Density-matrix bounds for the chlorite ion (ClO₂⁻) as O1–Cl–O2 bends, (14e, 9o)

The model geometry is C2v, with these bond lengths in Å: each Cl–O 1.60. Angle: O1–Cl–O2 118°. From there the angle O1–Cl–O2 is set to θ = 90°, 105°, 120°, 135°, 150°, 165° and 180°. At each point H is the Coulomb Hamiltonian of 14 electrons in the 9 natural orbitals of a ¹A₁ CASSCF/cc-pVDZ solution, with 10 inner orbitals (6 a₁, 1 b₁, 3 b₂) kept full. This finite model is defined by its integrals in double precision, and its lower bounds say nothing about the continuum.

Orbitals at 120° (C2v labels; main atomic weights):
1 (b₁): π(Cl–O); Cl 3p 64%, O 2p 36%
2 (a₂): nonbonding π; O 2p 99%
3 (b₁): π*(Cl–O); O 2p 63%, Cl 3p 36%
4 (b₂): in-plane π(Cl–O); O 2p 72%, Cl 3p 26%
5 (a₁): in-plane π(Cl–O); O 2p 64%, Cl 3p 19%
6 (a₁): mixed; O 2p 63%, Cl 3p 34%
7 (b₂): σ(Cl–O); O 2p 80%, Cl 3p 16%
8 (a₁): σ*(Cl–O); O 2p 56%, Cl 3p 28%
9 (b₂): σ*(Cl–O); Cl 3p 49%, O 2p 42%

E(θ) is H's lowest singlet eigenvalue, in millihartree (mEh) from −609.002 hartree. The correlation energy will mean its depth below the restricted Hartree–Fock solution of H that is reached from Φ, the closed-shell determinant of these orbitals with most weight in that state. How do the lower bounds hold up along this path, and do MP2 or coupled cluster fall below them?

Energy bounds are rounded outwards (lower ones down, upper ones up), and MP2, CCSD and CCSD(T) energies towards E. The bounds' gaps, and the percentages that follow, come from the printed numbers.

⟨H⟩ is linear in the one- and two-electron density matrices (the moments), so its minimum under conditions that every state obeys is a lower bound, here certified in interval arithmetic. The minimizing moments are called the optimum. With annihilators a, occupations n = a†a and their total N, ⟨B†B⟩ ≥ 0 for any linear combination B of monomials aa (D), a†a† (Q) or a†a (G). For aaa (T1) or a†aa (T2), the three-electron terms cancel in ⟨B†B + BB†⟩ ≥ 0. The moments are spin-invariant, and obey the sum rules ⟨X(N − 14)⟩ = ⟨XS_z⟩ = 0 for X = 1 or a†a.

Full CI gives the trial state Ψ (¹A₁), which is numerically exact, so the gaps below are the lower bounds' own slack.
θ | natural occupations | weight of Φ | correlation energy | E ≤
90° | 2.00 2.00 2.00 1.99 1.98 1.96 1.95 0.07 0.05 | 0.94 | 69.0 | −48.881
105° | 2.00 2.00 2.00 1.99 1.98 1.96 1.95 0.06 0.06 | 0.94 | 72.0 | −77.089
120° | 2.00 2.00 2.00 1.99 1.99 1.96 1.94 0.08 0.05 | 0.94 | 76.7 | −83.924
135° | 2.00 2.00 2.00 1.99 1.98 1.96 1.92 0.10 0.05 | 0.93 | 83.5 | −75.214
150° | 2.00 2.00 1.99 1.99 1.98 1.96 1.88 0.14 0.05 | 0.91 | 94.5 | −54.416
165° | 2.00 2.00 1.99 1.99 1.98 1.96 1.77 0.26 0.05 | 0.85 | 122 | −27.720
180° | 2.00 2.00 1.99 1.99 1.96 1.95 1.65 0.41 0.06 | 0.77 | 181 | −15.125

Lower bounds, with each gap as a share of the correlation energy:
θ | DQ | DQG | DQG+T1 | DQG+T1+T2
90° | −267 (316%) | −52.83 (5.7%) | −52.27 (4.9%) | −49.212 (0.48%)
105° | −306 (318%) | −80.91 (5.3%) | −80.42 (4.6%) | −77.457 (0.51%)
120° | −330 (321%) | −88.07 (5.4%) | −87.57 (4.8%) | −84.303 (0.49%)
135° | −343 (321%) | −80.12 (5.9%) | −79.55 (5.2%) | −75.604 (0.47%)
150° | −357 (320%) | −60.53 (6.5%) | −59.83 (5.7%) | −54.890 (0.50%)
165° | −390 (297%) | −36.09 (6.9%) | −35.33 (6.2%) | −28.458 (0.60%)
180° | −417 (222%) | −25.37 (5.7%) | −24.62 (5.2%) | −16.113 (0.55%)
mean seconds | 0.3 | 0.5 | 1.3 | 9.5

Next is the DQG optimum, uncertified. An eigenvalue is the least value of a condition's mean square over B with coefficients of norm 1 (– if above −10⁻⁵). At 180° another singlet is so close that the optimum may resemble a mixture of states.
θ | DQG gap | largest difference from Ψ's occupations | T1 eigenvalue | T2 eigenvalue | gap closed by T1
90° | 3.949 | 0.012 | −0.0032 | −0.0054 | 14%
105° | 3.821 | 0.0086 | −0.0028 | −0.0048 | 13%
120° | 4.146 | 0.010 | −0.0028 | −0.0056 | 12%
135° | 4.906 | 0.014 | −0.0038 | −0.0072 | 12%
150° | 6.114 | 0.020 | −0.0039 | −0.0084 | 11%
165° | 8.37 | 0.026 | −0.0058 | −0.011 | 9.1%
180° | 10.245 | 0.026 | −0.0068 | −0.016 | 7.3%

At 120°, Ψ has the leading weights |222222200⟩ 0.937, |222221111⟩ 0.018, |222222020⟩ 0.014 (digits are occupations of that point's natural orbitals, in order). The DQG optimum violates T2, for example on orbitals 2 [nonbonding π], 3 [π*(Cl–O)] and 9 [σ*(Cl–O)]. Take B₁ = a†₂↓a₉↑a₂↑ and B₂ = a†₃↓a₉↑a₃↑ (braces are anticommutators).
rounded mean of | Ψ | DQG
{B₁†, B₁} = n₂↑(1−n₂↓)n₉↑ + (1−n₂↑)n₂↓(1−n₉↑) = n₂↓ − n₂↑n₂↓ + n₂↑n₉↑ − n₂↓n₉↑ | 0.00030 | 0.00027
{B₂†, B₂} = n₃↑(1−n₃↓)n₉↑ + (1−n₃↑)n₃↓(1−n₉↑) | 0.00021 | −0.00001
{B₁†, B₂} = [n₉↑ + (1−n₉↑)]a†₂↑a†₃↓a₃↑a₂↓ = a†₂↑a†₃↓a₃↑a₂↓ | −0.00022 | −0.00021
The last column's −0.00001 for B₂ is already impossible, and the cross term makes it worse. For B = B₁ + B₂, ⟨B†B + BB†⟩ = 0.00027 − 0.00001 − 2×0.00021 = −0.00016, against 0.00007 in Ψ. Alone, this 2×2 block gains next to nothing.

At 180°, where the DQG gap is largest in mEh, Ψ has the leading weights |222222200⟩ 0.774, |222222020⟩ 0.158, |222221111⟩ 0.020. The DQG optimum violates T2, for example on orbitals 6 [σ*(Cl–O)], 7 [nonbonding π] and 9 [σ*(Cl–O)]. Take B₁ = a†₉↓a₉↑a₆↑ and B₂ = a†₇↓a₇↑a₆↑.
rounded mean of | Ψ | DQG
{B₁†, B₁} = n₆↑n₉↑(1−n₉↓) + (1−n₆↑)(1−n₉↑)n₉↓ = n₉↓ + n₆↑n₉↑ − n₆↑n₉↓ − n₉↑n₉↓ | 0.0053 | 0.0032
{B₂†, B₂} = n₆↑n₇↑(1−n₇↓) + (1−n₆↑)(1−n₇↑)n₇↓ | 0.0079 | 0.0031
{B₁†, B₂} = [n₆↑ + (1−n₆↑)]a†₇↓a†₉↑a₉↓a₇↑ = a†₇↓a†₉↑a₉↓a₇↑ | 0.0029 | 0.0057
In the last column the cross term's size exceeds the Cauchy–Schwarz limit √(0.0032×0.0031) = 0.0031. For B = B₁ − B₂, ⟨B†B + BB†⟩ = 0.0032 + 0.0031 − 2×0.0057 = −0.0051, against 0.0074 in Ψ. Alone, this 2×2 block gives E ≥ −25.31, closing 0.6% of the gap.

That optimum also violates T1, for example on orbitals 3 [σ(Cl–O)] and 6, 9 [σ*(Cl–O)]. Take B₁ = a₆↑a₃↓a₃↑, B₂ = a₉↓a₉↑a₆↑ and B₃ = a₉↑a₆↑a₃↓.
rounded mean of | Ψ | DQG
{B₁†, B₁} = n₃↑n₃↓n₆↑ + (1−n₃↑)(1−n₃↓)(1−n₆↑) = 1 − n₃↑ − n₃↓ − n₆↑ + n₃↑n₃↓ + n₃↑n₆↑ + n₃↓n₆↑ | 0.9654 | 0.9613
{B₂†, B₂} = n₆↑n₉↑n₉↓ + (1−n₆↑)(1−n₉↑)(1−n₉↓) | 0.0060 | 0.0050
{B₃†, B₃} = n₃↓n₆↑n₉↑ + (1−n₃↓)(1−n₆↑)(1−n₉↑) | 0.0049 | 0.0012
{B₁†, B₂} = [n₆↑ + (1−n₆↑)]a†₃↑a†₃↓a₉↓a₉↑ = a†₃↑a†₃↓a₉↓a₉↑ | −0.0441 | −0.0664
{B₁†, B₃} = [n₃↓n₆↑ − (1−n₃↓)(1−n₆↑)]a†₃↑a₉↑ = −(1 − n₃↓ − n₆↑)a†₃↑a₉↑ | −0.0004 | 0.0011
{B₂†, B₃} = [n₆↑n₉↑ − (1−n₆↑)(1−n₉↑)]a†₉↓a₃↓ = −(1 − n₆↑ − n₉↑)a†₉↓a₃↓ | −0.0002 | 0.0024
For B = B₁ + 10B₂ − 9B₃, the last column gives ⟨B†B + BB†⟩ = 0.9613 + 100×0.0050 + 81×0.0012 − 20×0.0664 − 18×0.0011 − 180×0.0024 = −0.2213, against 1.1235 in Ψ. Alone, this 3×3 block gives E ≥ −25.32, closing 0.5% of the gap.

MP2, CCSD (iterated from the CISD amplitudes) and CCSD(T) are floating-point values for the same H, on the restricted Hartree–Fock solution that Φ relaxes to. A ? means that the printed bounds do not decide. Unmarked values lie above E.
θ | HOMO–LUMO gap (hartree) | MP2 | CCSD | CCSD(T)
90° | 0.61 | −24.6 | −46.93 | −48.29
105° | 0.67 | −53.7 | −74.6 | −76.40
120° | 0.63 | −60.3 | −80.7 | −83.08
135° | 0.55 | −49.7 | −71.2 | −74.20
150° | 0.48 | −23.6 | −49.3 | −53.20
165° | 0.42 | 18.6 | −19.8 | −26.97
180° | 0.36 | −2.5 | −3.3 | −15.56 ?
None of the values shown falls below a lower bound.

One point's lower bound and another's upper bound enclose E(180°) − E(120°), which the trial energies put at 68.799.
conditions | at least | at most | width over that
DQG | −25.37 − (−83.924) = 58.554 | −15.125 − (−88.07) = 72.945 | 21%
DQG+T1 | −24.62 − (−83.924) = 59.304 | −15.125 − (−87.57) = 72.445 | 19%
DQG+T1+T2 | −16.113 − (−83.924) = 67.811 | −15.125 − (−84.303) = 69.178 | 2.0%
DQG proves that 120° is the lowest of these points in this orbital space, whereas DQ cannot rule out 90°, 105°, 135°, 150°, 165° or 180°.